A strict-correlation bound on the ground state of five electrons hopping on 11 sites in a row

A finite lattice model has five spin-polarized electrons, at most one per site. The sites are at A 0, B 1, C 2, D 3, E 4, F 5, G 6, H 7, J 8, K 9, L 10. The Coulomb pair energy 120/r is rounded to w = 120, 60, 40, 30, 24, 20, 17, 15, 13, 12 at distances r = 1, 2, 3, 4, 5, 6, 7, 8, 9, 10. An attraction −w to each of D, F and H (−170 on the site itself) gives the rounded site energies v = A −81, B −110, C −184, D −260, E −280, F −290, G −280, H −260, J −184, K −110, L −81. With n_i counting the particles on site i, the Hamiltonian is Ĥ = T + Σ v_i n_i + W, where W is the total repulsion and T hops with amplitude −t = −10 along the bonds AB, BC, CD, DE, EF, FG, GH, HJ, JK, KL. E₀ is its lowest eigenvalue.

Bounds are rounded outwards (lower ones down, upper ones up). Gaps come from the printed numbers.

The pair energies are
    B   C   D   E   F   G   H   J   K   L
A 120  60  40  30  24  20  17  15  13  12
B     120  60  40  30  24  20  17  15  13
C         120  60  40  30  24  20  17  15
D             120  60  40  30  24  20  17
E                 120  60  40  30  24  20
F                     120  60  40  30  24
G                         120  60  40  30
H                             120  60  40
J                                 120  60
K                                     120

Upper bounds. Without hopping, a best configuration (list of occupied sites) is ADFGJ, with repulsion 40 + 24 + 20 + 15 + 60 + 40 + 24 + 120 + 40 + 60 = 443 and site energy −1095, so E₀ ≤ −652. A trial vector from diagonalizing 462 states gives E₀ ≤ −688.82, with ⟨n⟩ = A 0.22, B 0.36, C 0.40, D 0.74, E 0.36, F 0.86, G 0.36, H 0.74, J 0.40, K 0.36, L 0.22 (rounding makes them total 5.02). Gaps are relative to the 36.82 that hopping gains.

Lower bounds. For any potential u, Ĥ = (T + Σ (v_i + u_i) n_i) + (W − Σ u_i n_i). The first part describes free fermions, and is at least the sum of its lowest filled levels, which are rounded down here. The second is classical, and is at least its minimum over the 462 configurations.
1. Take u = 0. The filled levels sum to −300.89 − 284.30 − 274.53 − 257.03 − 255.92 = −1372.67. The classical minimum is 310, at ACFJL. So E₀ ≥ −1062.67 (gap 1015%).
2. Take u = −v, which leaves bare hopping. The filled levels sum to −19.32 − 17.33 − 14.15 − 10.00 − 5.18 = −65.98. The classical minimum is 443 − 1095 = −652, at ADFGJ (tied with CEFHL). So E₀ ≥ −717.98 (gap 79%).
3. Take the mean field of the trial occupations, Σ_{j≠i} w_ij ⟨n_j⟩, rounded and shifted: u = (0, 37, 86, 69, 152, 78, 152, 69, 86, 37, 0). The filled levels sum to −214.44 − 193.59 − 193.38 − 126.54 − 124.31 = −852.26. The classical minimum is 385 − 476 = −91, at ACEGJ (tied with CEGJL). So E₀ ≥ −943.26 (gap 691%).
4. Maximize over u, which is Kohn–Sham theory with the strictly correlated functional, and round: u = (0, 32, 101, 165, 186, 190, 186, 165, 101, 32, 0). The filled levels sum to −114.32 − 107.37 − 101.64 − 94.25 − 91.82 = −509.40. The classical minimum is 439 − 638 = −199, at ADEGJ (tied with ADFGJ, BDFGJ, BDFHK, CEFHK, CEFHL and CEGHL). So E₀ ≥ −708.40 (gap 53%).

Before u is rounded, mixtures of the free ground states and of the classical minima share one density, A 0.25, B 0.39, C 0.36, D 0.64, E 0.50, F 0.72, G 0.50, H 0.64, J 0.36, K 0.39, L 0.25 (uncertified). The determinant of the filled levels is itself a trial state, with energy at most −669.7. The gap of 19.58 has two sources: the trial vector lies 8.95 above step 4's sum of levels and 10.63 above its classical minimum. Eight of the vector's likeliest configurations are
configuration | repulsion W | Σu | W − Σu above its minimum | probability
BDFHK | 385 | 584 | 0 | 0.086
BDFGJ | 475 | 674 | 0 | 0.071
CEFHK | 475 | 674 | 0 | 0.071
BDFHJ | 461 | 653 | 7 | 0.059
CDFHK | 461 | 653 | 7 | 0.059
ADFGJ | 443 | 642 | 0 | 0.052
CEFHL | 443 | 642 | 0 | 0.052
ADFHK | 354 | 552 | 1 | 0.045

Changing the hopping, with u optimized anew and each gap relative to that hopping's gain:
t | E₀ ≥, with u = 0 | E₀ ≥, best u | E₀ ≤ | gap
2 | −1060.2 | −661.06 | −654.81 | 222%
8 | −1061.7 | −696.28 | −679.08 | 64%
10 | −1062.7 | −708.40 | −688.82 | 53%
20 | −1070.8 | −769.58 | −742.37 | 30%
80 | −1277.8 | −1157.05 | −1111.58 | 9.9%
200 | −2013.4 | −1940.67 | −1890.29 | 4.1%